Five particles with a Gaussian well in one dimension: the lowest level of each permutation symmetry

Five particles of equal mass move in the one-dimensional continuum at zero total momentum, with H = Σpᵢ²/2m + Σv(rᵢⱼ) over 10 pairs and v(r) = −20 exp(−r²). Units are ħ = m = 1. Functions of their positions are sorted by Young diagrams, from the symmetric [5] to the antisymmetric [1,1,1,1,1]. Bound the bottom E of the spectrum for each diagram. Which orderings follow?

Bounds and ranges are rounded outwards (lower ends down, upper ends up). Gaps come from the printed numbers.

Pairs. At zero total momentum H is the sum over pairs of ap² + v with a = 2/5 (Hall–Post), so an even pair is above that operator's lowest even level, and an odd pair above its lowest odd one (0 if there is none). These are at least −17.33 and −12.29. On average, even pairs outnumber odd ones by the diagram's content, Σ(column − row).
Stars. H is also half the sum, over each choice of a central particle, of the others moving independently around it in ap² + v with a = 1/4 (Lévy-Leblond). They must fill its levels as if each column of the diagram were one kind of fermion. Let Fₙ be the sum of the lowest n, and F′ₙ the same for particles that must vanish at the centre, which see each odd level twice. A column of length n then contributes [(5 − n)Fₙ + nF′ₙ₋₁]/2. The lowest states are at or above −17.86, −13.78, −10.10, −6.87 and −4.12.
diagram | content | even, odd pairs | pairs: E ≥ | star sum | stars: E ≥
[5] | 10 | 10, 0 | −173.3 | 10 F₁ | −178.6
[4,1] | 5 | 7.5, 2.5 | −160.7 | 1.5 F₂ + F′₁ + 6 F₁ | −168.4
[3,2] | 2 | 6, 4 | −153.2 | 3 F₂ + 2 F′₁ + 2 F₁ | −158.2
[3,1,1] | 0 | 5, 5 | −148.1 | F₃ + 1.5 F′₂ + 4 F₁ | −154.6
[2,2,1] | −2 | 4, 6 | −143.1 | F₃ + 1.5 F′₂ + 1.5 F₂ + F′₁ | −144.4
[2,1,1,1] | −5 | 2.5, 7.5 | −135.5 | 0.5 F₄ + 2 F′₃ + 2 F₁ | −128.9
[1,1,1,1,1] | −10 | 0, 10 | −122.9 | 2.5 F′₄ | −103.3
Stars beat pairs for [2,1,1,1] and [1,1,1,1,1].

Upper bounds come from one determinant for each column, a product that has exactly that symmetry because the columns fill nested sets of oscillator orbitals, the lowest being exp(−r²/2s). With Q quanta, their internal kinetic energy is (Q + 2)/2s, and their potential energy is a sum of Talmi integrals Iₖ, the means of v in the densities r²ᵏ exp(−r²/2s). As v is concave in r², any tangent α + λr² lies above it, and that solvable problem bounds E from the same side (envelope theory). The gap to the best lower bound is relative to the size of the lower bound.
diagram | Q | ⟨V⟩ | s | E ≤ | envelope: E ≤ | gap
[5] | 0 | 10I₀ | 0.0789 | −173.1 | −172.2 | 0.12%
[4,1] | 1 | (15/2)I₀ + (5/2)I₁ | 0.0822 | −160.5 | −158.7 | 0.12%
[3,2] | 2 | (23/4)I₀ + (7/2)I₁ + (3/4)I₂ | 0.0852 | −148.2 | −145.4 | 3.3%
[3,1,1] | 3 | (19/4)I₀ + (39/8)I₁ − (3/2)I₂ + (15/8)I₃ | 0.0901 | −136.9 | −132.5 | 7.6%
[2,2,1] | 4 | (57/16)I₀ + (91/16)I₁ − (33/16)I₂ + (45/16)I₃ | 0.0929 | −125.2 | −119.8 | 13%
[2,1,1,1] | 6 | (35/16)I₀ + (535/64)I₁ − (75/8)I₂ + (475/32)I₃ − (175/16)I₄ + (315/64)I₅ | 0.104 | −104.9 | −95.3 | 19%
[1,1,1,1,1] | 10 | a sum up to I₇ | 0.129 | −68.6 | −49.9 | 34%

What follows. The bounds order 19 of the 21 pairs of diagrams, through chains of these steps: [5] is below [4,1]; [4,1] is below [3,2]; [3,2] is below [3,1,1] and [2,2,1]; [3,1,1] is below [2,1,1,1]; [2,2,1] and [2,1,1,1] are below [1,1,1,1,1]. The step from [5] to [4,1] costs between 12.40 and 12.80.